The mixture A₂₀B₂ in a three-dimensional trap, with Gaussian forces

20 bosons A of mass 1 and two bosons B of mass 6 move in ℝ³, each with p²/2m + ½mx² (ħ = ω = 1). A pair at distance r has V = 0.1 exp(−r²/4) for AA, V = 0.2 exp(−r²/4) for AB and V = 0.2 exp(−r²/4) for BB. E is the ground-state energy.

Bounds, including those on the pairs' levels, are rounded outwards (lower ones down, upper ones up). The gap and percentages come from the printed numbers.

The total mass is 20 + 12 = 32. Post's identity makes H − 3/2 a sum of pair terms ½wp² + ½kr² + V, with k = mm′/32 and w = (m + m′)²/(32mm′). Bazley's projection certifies their levels.
pair | number | k | w | √(wk) | first order | level ≥
AA | 190 | 1/32 | 1/8 | 0.06250 | 0.0938 + 0.0544 | 0.1435
AB | 40 | 3/16 | 49/192 | 0.21875 | 0.3281 + 0.1362 | 0.4607
BB | 1 | 9/8 | 1/8 | 0.3750 | 0.5625 + 0.1774 | 0.7394
So E ≥ 1.5 + 190 × 0.1435 + 40 × 0.4607 + 0.7394 = 47.9324.

The internal kinetic energy of A₂₀ and B₂ can be reshared, since any normalized mix of pᵢ − P/N, pⱼ − P′/N′ and two species' relative momentum is conjugate to r, with P and P′ their total momenta. A share s from N bosons of total mass M gives like pairs w = 4s/M, and n unlike pairs √w = Σ√(s(N − 1)²/Mn) + √((M + M′)²/32MM′n). A gives 0.54 (was 5/8) to AA and 0.46 (was 3/8) to AB; B gives 0.57 (was 5/8) to AB and 0.43 (was 3/8) to BB (0.29 s to optimize).
pair | w, rounded down | √(wk) | first order | level ≥
AA | 0.54 × 1/5 ≥ 0.10800 | 0.05809 | 0.0871 + 0.0564 | 0.1386
AB | [√(0.46 × 361/800) + √(0.57 × 1/480) + √(1/300)]² ≥ 0.30008 | 0.2372 | 0.3558 + 0.1324 | 0.4846
BB | 0.43 × 1/3 ≥ 0.14333 | 0.40155 | 0.6023 + 0.1759 | 0.7778
Now E ≥ 1.5 + 190 × 0.1386 + 40 × 0.4846 + 0.7778 = 47.9958.

From above take exp(−½Σar²), with a = 0.023 for AA, 0.16 for AB and 1.1 for BB. A pair has ⟨r²⟩ = (3/2)R and ⟨exp(−r²/4)⟩ = (1 + R/4)^(−3/2), where R is its resistance in a network of conductances a. Modes within A have stiffness 20 × 0.023 + 2 × 0.16 = 0.78 and within B have stiffness 20 × 0.16 + 2 × 1.1 = 5.4. Energies are rounded up.
pair | R | (3/4)a(1/m + 1/m′) | (3/4)kR | ⟨V⟩ | all such pairs
AA | 2/0.78 ≈ 2.5641 | 0.03450 | 0.06010 | 0.04757 | 27.01230
AB | (19/20)/0.78 + (1/2)/5.4 + 1/6.400 ≈ 1.4668 | 0.14000 | 0.20627 | 0.12518 | 18.85800
BB | 2/5.4 ≈ 0.37037 | 0.27500 | 0.31250 | 0.17513 | 0.76263
With the centre of mass, E ≤ 48.1330.

So 47.9958 ≤ E ≤ 48.1330. The gap 0.1372 is 0.97% of the trial state's Σ|⟨V⟩| = 14.2, and resharing closed 32% of Post's. Gaussians of the unrounded widths overshoot the reshared levels by totals of 0.1254 for AA, 0.0115 for AB and 0.0001 for BB, leaving 0.0002 for the trial state's extra kinetic energy and rounding.

Changing only AB gives:
V for AB | A's share to AB | Post | reshared | upper
−0.2 exp(−r²/4) | 0.61 | 37.052 | 37.693 | 37.820
0.1 exp(−r²/4) | 0.5 | 45.316 | 45.472 | 45.607
0.4 exp(−r²/4) | 0.36 | 52.904 | 52.910 | 53.081